The magnetization curve of the spin-1 XX sawtooth chain with single-ion anisotropy

Each cell n ∈ ℤ has spins aₙ and bₙ of length 1 (ħ = 1), and

H = H₀ − h Sᶻ_total, with H₀ = Σₙ [aˣₙbˣₙ + aʸₙbʸₙ + bˣₙaˣₙ₊₁ + bʸₙaʸₙ₊₁ + 0.5 (aˣₙaˣₙ₊₁ + aʸₙaʸₙ₊₁) + (aᶻₙ)² + (bᶻₙ)²].

Bound M, the ground state's Sᶻ per cell, for h ≥ 0.

Bounds on energies, M and h are rounded outwards (lower ones down, upper ones up). Widths come from the printed bounds.

Let e(h) be the ground-state energy per cell. At h = 0.4, the translates of

K = 0.7 (aˣ₁bˣ₁ + aʸ₁bʸ₁) + 0.3 (aˣ₂bˣ₂ + aʸ₂bʸ₂) + bˣ₁aˣ₂ + bʸ₁aʸ₂ + 0.5 (aˣ₁aˣ₂ + aʸ₁aʸ₂) + (aᶻ₂)² + (bᶻ₁)² − 0.1 aᶻ₁ − 0.3 aᶻ₂ − 0.4 bᶻ₁

add up to H. The lowest sectors of K begin at −1.057 for total Sᶻ = −1 (16 states), −1.160 for 0 (19), −1.1672 for 1 (16) and −1.099 for 2 (10). So e(0.4) ≥ −1.168.

Below, L ≤ e comes in the same way from clusters of up to seven spins, with optimized weights. These are separate certificates, which are not printed, and L(0.4) = −1.118 improves on the bound from K. A matrix-product state with ⟨H₀⟩ ≤ ε and magnetization m (both rounded safely) gives e ≤ U = ε − hm, rounded up. Reversing all spins shows that M ≥ 0 for h > 0. A ground state at h is a trial state at h′, so (h′ − h)M ≤ U(h) − L(h′), and the best h′ on each side gives the last column. A cluster certificate proves M = 2 for h > 2.562.

h | ε | m | U | L | proved M
0 | −1.0929 | 0 | −1.0929 | −1.09951 | within ±0.061
0.2 | −1.0929 | 0 | −1.0929 | −1.105 | 0 to 0.13
0.4 | −1.0472 | 0.1238 | −1.0967 | −1.118 | 0 to 0.34
0.6 | −0.9495 | 0.3224 | −1.1429 | −1.164 | 0.12 to 0.51
0.8 | −0.8413 | 0.4774 | −1.2232 | −1.243 | 0.29 to 0.66
1 | −0.7118 | 0.6214 | −1.3332 | −1.354 | 0.45 to 0.79
1.2 | −0.5599 | 0.7596 | −1.4714 | −1.491 | 0.58 to 0.94
1.4 | −0.3867 | 0.8928 | −1.6366 | −1.658 | 0.72 to 1.06
1.6 | −0.194 | 1.0214 | −1.8282 | −1.847 | 0.85 to 1.19
1.8 | 0.0181 | 1.1462 | −2.045 | −2.066 | 0.99 to 1.29
2 | 0.2541 | 1.2704 | −2.2867 | −2.302 | 1.10 to 1.41
2.2 | 0.5303 | 1.4018 | −2.5536 | −2.568 | 1.25 to 1.52
2.4 | 0.9103 | 1.5665 | −2.8493 | −2.8566 | 1.40 to 1.76
2.6 | 2 | 2 | −3.2 | −3.2 | 2

The trial states stay at m ≈ 0 from h = 0 to 0.2, but with U − L up to 0.0121 there, M is held only loosely. The trial state at h = 0 has, averaged over n, ⟨aˣₙbˣₙ + aʸₙbʸₙ⟩ = −0.857, ⟨bˣₙaˣₙ₊₁ + bʸₙaʸₙ₊₁⟩ = −0.857, ⟨aˣₙaˣₙ₊₁ + aʸₙaʸₙ₊₁⟩ = 0.313, ⟨(aᶻₙ)²⟩ = 0.213 and ⟨(bᶻₙ)²⟩ = 0.252.

At h = 0.2, the rows 0 and 0.4 give (−1.09951 + 1.0929)/0.2 ≤ M ≤ (−1.0929 + 1.118)/0.2. That interval depends on the cluster (a run of sites in the order a₁, b₁, a₂, …) as follows. The row a₁…b₂ beats the −1.168 of K on the same cluster, because K has simple weights in place of the optimal ones.

best of up to three clusters of each length, by the sum of both L | L(0) | L(0.4) | M(0.2) | width, as a part of saturation | time
a₁b₁a₂ | −1.248 | −1.252 | 0 to 0.80 | 40% | 0.05 s
a₁…b₂ | −1.125 | −1.157 | 0 to 0.33 | 17% | 0.09 s
a₁…a₃ | −1.115 | −1.136 | 0 to 0.22 | 11% | 0.4 s
a₁…b₃ | −1.105 | −1.128 | 0 to 0.18 | 9.0% | 1 s
first table (up to 7 spins) | −1.09951 | −1.118 | 0 to 0.13 | 6.5% | 3 s

The rounded table can't prove an exactly flat plateau, but it limits how wide one can be. A state of magnetization M has ⟨H₀⟩ ≥ L + hM for every row of the first table. To be a ground state it must lie at or below every trial energy, which is possible only between the fields listed here for chosen values of M.

M | ⟨H₀⟩ ≥ | lowest h | highest h
0 | −1.09951 | 0 | (−1.0472 + 1.09951)/0.1238 ≤ 0.43
1 | −0.247 | (−0.247 + 0.3867)/(1 − 0.8928) ≥ 1.30 | (0.0181 + 0.247)/(1.1462 − 1) ≤ 1.82